Deep tunnelling of CD₃ in 1-methyl-1,2,4-triazole

The CD₃ group of 1-methyl-1,2,4-triazole (SMILES Cn1cncn1) turns about its C–N bond. In cm⁻¹, on 2π-periodic functions,

H = −2.95 d²/dφ² + V, V = 259(1 − cos 3φ)/2 − 15(1 − cos 6φ)/2.

V was fitted to MP2/def2-TZVP energies along a relaxed scan, and F = 2.95 comes from the reduced moment of inertia; the rounded numbers define H.

The ground state, of energy E₀, has period 2π/3. The lowest level whose state gains a phase exp(2πi/3) over that angle lies higher by δ. Bound δ without subtracting two energies. All claims are about this model, not about experiment.

Bounds on E₀, δ and the integrals M and R are rounded outwards (lower ones down, upper ones up), but the tabulated q± and ψ± to the nearest. Ratios, percentages and bounds on δ come from the printed numbers.

Put θ = 3φ, let ψ be the ground state, and write M = ∫ψ² dθ and R = ∫ψ⁻² dθ over one period. Write the other state as fψ, with f(θ + 2π) = exp(2πi/3)f(θ). Then δ = min 26.55∫ψ²|f′|²/∫ψ²|f|². Over any period f changes by √3|f|, so by Cauchy–Schwarz 3|f|² ≤ R∫ψ²|f′|², and δ ≥ 79.65/(MR). Since 4·15 < 259, V rises all the way from θ = 0 to π, and ψ falls. Now try f = 1 + (exp(2πi/3) − 1)t, with t(θ) = R⁻¹∫₀^θ ψ⁻². It has |f|² = 1 − 3t(1 − t), and ψ²t ≤ θ/R up to π, so ∫ψ²|f|² ≥ M − 3π²/R and δ ≤ 79.65/(MR − 3π²).

A rough E₀ is enough. With c = cos θ, exp(1.27c) has local energy 71.6775 − 95.7815c + 57.8225c² ≥ 32, which is Barta's lower bound. The state cos^4(θ/2) has ⟨c⟩ = 4/5 and energy 26.55·4²/28 + 259/10 − 15·9/(5·6) ≈ 15.17 + 25.90 − 4.50. So 32 ≤ E₀ ≤ 36.6.

Start at the barrier top with ψ = 1, ψ′ = 0, and follow ψ″ = qψ, q = (V − E₀)/26.55, into the well. By Sturm's comparison a larger q makes ψ larger. On 6 steps of 30°, use q₊ = (max V − 32)/26.55 or q₋ = (min V − 36.6)/26.55, with values of ψ± at each step's end:

θ | V | q₋ | q₊ | ψ₋ | ψ₊
180° to 150° | 259.0 to 237.9 | 7.582 | 8.550 | 2.23 | 2.42
150° to 120° | 237.9 to 183.0 | 5.514 | 7.755 | 7.80 | 10.2
120° to 90° | 183.0 to 114.5 | 2.934 | 5.687 | 22.1 | 38.2
90° to 60° | 114.5 to 53.5 | 0.6365 | 3.107 | 45.6 | 111
60° to 30° | 53.5 to 13.6 | −0.8663 | 0.8098 | 66.0 | 235
30° to 0° | 13.6 to 0.0 | −1.379 | −0.6930 | held | 354

The first entries are cosh(2.754π/6) and cosh(2.924π/6). ψ₋ is held constant from the step on which it would turn down, since the true ψ keeps rising. Integrating exactly, M ≤ 2∫ψ₊² ≤ 133000 and R ≤ 2∫ψ₋⁻² ≤ 0.735, which already proves δ ≥ 0.000814 cm⁻¹. The table refines the steps, and its starred rows use 35.871 ≤ E₀ ≤ 35.872, from 9 plane waves and a Schur complement.

steps | M | R | δ | upper/lower | time
6 | [9460, 133000] | [0.685, 0.735] | [0.000814, 0.0124] | 15 | 1 ms
20 | [24400, 62500] | [0.688, 0.705] | [0.00180, 0.00476] | 2.6 | 2 ms
100 | [32700, 47400] | [0.6909, 0.6999] | [0.00240, 0.00354] | 1.48 | 8 ms
500 | [34700, 44800] | [0.6914, 0.6993] | [0.00254, 0.00333] | 1.31 | 40 ms
2500 | [35100, 44300] | [0.6915, 0.6991] | [0.00257, 0.00329] | 1.28 | 200 ms
2500* | [36400, 36620] | [0.697830, 0.697892] | [0.003116, 0.003140] | 1.0077 | 200 ms
20000* | [36498, 36527] | [0.6978564, 0.6978654] | [0.0031246, 0.0031309] | 1.0020 | 1.5 s

At 2500 steps the rough E₀ accounts for 97% of ln(upper/lower). In the end E₀ is known to 0.001 cm⁻¹ and δ to 6.3×10⁻⁶, or 0.20% of itself; subtraction would need both levels to 8 digits (uncertified, it gives 0.0031265). Half a tunnelling period of the CD₃ group in 1-methyl-1,2,4-triazole is about 5.3×10⁻⁹ s. Mathieu's deep-well formula 159.3·√(2/π)·s^(3/4)·exp(−4√s), with s = 259/26.55 ≈ 9.75518 and the term −15(1 − cos 6φ)/2 ignored, gives 0.00263, or 0.842 times the lower bound.

Gaps and ratios use the printed bounds unless stated. Intermediate decimals and uncertified values are each rounded from full precision. The final bounds are the row with 20000 steps, and the worked staircase is the first row.